Two electrons in a prolate quantum dot

Two electrons in a trap with frequencies 1.2, 1.2 and 1 have the relative Hamiltonian H = p² + ¼[1.44(x² + y²) + z²] + λ/r on ℝ³, in oscillator units, with λ = 4. E₁ ≤ E₂ ≤ … are its triplet levels that are even in z, with angular momentum 1 about that axis.

Bounds, including ρ, are rounded outwards (lower ones down, upper ones up). Gaps come from the printed numbers.

At λ = 0, the levels (i + ½) + 1.2(j + 1), with i even and j = 1, 3, …, begin with 2.9 at (0, 1), 4.9 at (2, 1), 5.3 at (0, 3), 6.9 at (4, 1), 7.3 at (2, 3) and 7.7 at (0, 5). The tangent 4/r ≥ 6/2.41 − 2r²/2.41³ takes 0.5715 off each squared trap frequency, leaving modes 0.6546 and 0.9319. So E₁ ≥ 4.680 from 2.4896 + 0.5 × 0.6546 + 2 × 0.9319 and E₂ ≥ 5.989 from 2.4896 + 2.5 × 0.6546 + 2 × 0.9319.

Trial functions are rᵏ Y(l, m = 1) exp(−0.275r²), with θ the angle from the z axis and |l| ≤ k ≤ D. H sends rᵏ to [l(l + 1) − k(k + 1)]rᵏ⁻² + λrᵏ⁻¹ + (1.1k + 1.65)rᵏ + (0.0575 − 0.11 cos²θ)rᵏ⁺², and between l = 1, 3 and 5, cos²θ has diagonal 1/5, 7/15, 19/39 and couplings √(8/175) and √(40/693).

Levels rise with λ, and if Eₙ₊₁ ≥ ρ, a state with mean η < ρ and variance σ² proves Eₙ ≥ η − σ²/(ρ − η). So start from E₆ ≥ 7.7, and raise λ while the Ritz value of E₅ (D = 28) stays under that.
λ | Ritz values just below η | η − σ²/(ρ − η) | from here on
1 | 3.45, 5.30, 5.79, 7.24 | 7.6521 − (1.4×10⁻²⁵)/(7.7 − 7.6521) | E₅ ≥ 7.652
2.1 | 4.03, 5.72, 6.31 | 7.6063 − (2.6×10⁻²⁵)/(7.652 − 7.6063) | E₄ ≥ 7.606

At λ = 4, take ρ = 7.606. On the lowest three Ritz vectors, each negative eigenvalue μ of H − ρ against (H − ρ)² gives one of Lehmann's lower bounds ρ + 1/μ, from E₃ down. E₁'s gap is relative to its Coulomb shift 2.05.
D | functions | E₃ | E₂ | E₁ | σ² for E₁ | gap | time
4 | 6 | [7.077, 7.172] | [6.387, 6.451] | [4.94969, 4.95004] | 0.00085 | 0.017% | 7 ms
6 | 12 | [7.1604, 7.1617] | [6.4116, 6.4139] | [4.9497832, 4.9497873] | 1.0×10⁻⁵ | 0.00020% | 10 ms
8 | 20 | [7.1615783, 7.1615880] | [6.413138, 6.413172] | [4.949785277, 4.949785308] | 8.0×10⁻⁸ | 1.5×10⁻⁶% | 20 ms
For E₁ alone, ρ = 5.989 would have served too. E₁'s trial state has weights 0.9885, 0.0114 in l = 1, 3, and under 0.0001 in each other l.